Diamagnetism and the Landau bound combined

(a) A particle in the plane has H = Π² + V, where Π = p − A and ħ = 2m = 1. The field curl A is B = 3r, and V = r²/2 − 3r. Enclose its lowest energy E₀ over all angular momenta.
(b) As in (a), with V = 3r² − 3r.
(c) As in (a), with V = 4r² − 3r.

Bounds are rounded outwards (lower ones down, upper ones up). Gaps and percentages come from the rounded numbers as printed.

(a) As [Π₁, Π₂] = iB, Π² − B is a square. By the diamagnetic inequality also Π² ≥ div W − W² for any radial field W, with div W = W′ + W/r. Mixing them in shares θ and 1 − θ gives H ≥ U = V + θB + (1 − θ)(div W − W²).

θ = 1 has U = r²/2, and so E₀ ≥ 0.

θ = 0 with W = 0 has
  U = r²/2 − 3r
  U + 9/2 = r²/2 − 3r + 9/2 = (1/2)(r − 3)² ≥ 0
so E₀ ≥ −9/2 = −4.5.

θ = 9/10 with W = 3r/2 has
  U = r²/2 − 3r + (9/10)·3r + (1/10)(3 − 9r²/4) = 11r²/40 − 3r/10 + 3/10
  U − 12/55 = 11r²/40 − 3r/10 + 9/110 = (11/40)(r − 6/11)² ≥ 0
so E₀ ≥ 12/55 > 0.21.

Upper bound. Take A azimuthal, of size r². Radial states see the potential r⁴ + r²/2 − 3r. The state ψ = e^(−a²r²/2) has ⟨rⁿ⁺²⟩/⟨rⁿ⟩ = (n + 2)/(2a²) and ⟨r⟩ = √π/(2a), and kinetic energy a². So ⟨H⟩ = a² + 2/a⁴ + 1/(2a²) − 3√π/(2a), which has a minimum near a = 1.17, and a = 5/4 gives E₀ ≤ 25/16 + 512/625 + 8/25 − 6√π/5 < 0.58.

So 0.21 ≤ E₀ ≤ 0.58, a gap of 15% of ⟨Π²⟩ (2.43). Numerically (uncertified) E₀ ≈ 0.413. On the same scale the lower bounds 0.00, −4.50 and 0.21 miss it by 17%, 202% and 8.4%, and the upper by 6.9%.

(b) θ = 1 has U = 3r², and so E₀ ≥ 0.

θ = 0 with W = r has
  U = 3r² − 3r + (2 − r²) = 2r² − 3r + 2
  U − 7/8 = 2r² − 3r + 9/8 = 2(r − 3/4)² ≥ 0
so E₀ ≥ 7/8 = 0.875.

θ = 1/2 with W = 2r has
  U = 3r² − 3r + (1/2)·3r + (1/2)(4 − 4r²) = r² − 3r/2 + 2
  U − 23/16 = r² − 3r/2 + 9/16 = (r − 3/4)² ≥ 0
so E₀ ≥ 23/16 > 1.437.

Upper bound. Take A azimuthal, of size r². Radial states see the potential r⁴ + 3r² − 3r. The state ψ = e^(−a²r²/2) has ⟨rⁿ⁺²⟩/⟨rⁿ⟩ = (n + 2)/(2a²) and ⟨r⟩ = √π/(2a), and kinetic energy a². So ⟨H⟩ = a² + 2/a⁴ + 3/a² − 3√π/(2a), which has a minimum near a = 1.36, and a = 4/3 gives E₀ ≤ 16/9 + 81/128 + 27/16 − 9√π/8 < 2.105.

So 1.437 ≤ E₀ ≤ 2.105, a gap of 28% of ⟨Π²⟩ (2.40). Numerically (uncertified) E₀ ≈ 2.0625. On the same scale the lower bounds 0.000, 0.875 and 1.437 miss it by 86%, 49% and 26%, and the upper by 1.8%.

(c) θ = 1 has U = 4r², and so E₀ ≥ 0.

θ = 0 with W = 3r/2 has
  U = 4r² − 3r + (3 − 9r²/4) = 7r²/4 − 3r + 3
  U − 12/7 = 7r²/4 − 3r + 9/7 = (7/4)(r − 6/7)² ≥ 0
so E₀ ≥ 12/7 > 1.714.

θ = 1/3 with W = 2r has
  U = 4r² − 3r + (1/3)·3r + (2/3)(4 − 4r²) = 4r²/3 − 2r + 8/3
  U − 23/12 = 4r²/3 − 2r + 3/4 = (4/3)(r − 3/4)² ≥ 0
so E₀ ≥ 23/12 > 1.916.

Upper bound. Take A azimuthal, of size r². Radial states see the potential r⁴ + 4r² − 3r. The state ψ = e^(−a²r²/2) has ⟨rⁿ⁺²⟩/⟨rⁿ⟩ = (n + 2)/(2a²) and ⟨r⟩ = √π/(2a), and kinetic energy a². So ⟨H⟩ = a² + 2/a⁴ + 4/a² − 3√π/(2a), which has a minimum near a = 1.42, and a = 7/5 gives E₀ ≤ 49/25 + 1250/2401 + 100/49 − 15√π/14 < 2.623.

So 1.916 ≤ E₀ ≤ 2.623, a gap of 29% of ⟨Π²⟩ (2.48). Numerically (uncertified) E₀ ≈ 2.5924. On the same scale the lower bounds 0.000, 1.714 and 1.916 miss it by 105%, 35% and 27%, and the upper by 1.2%.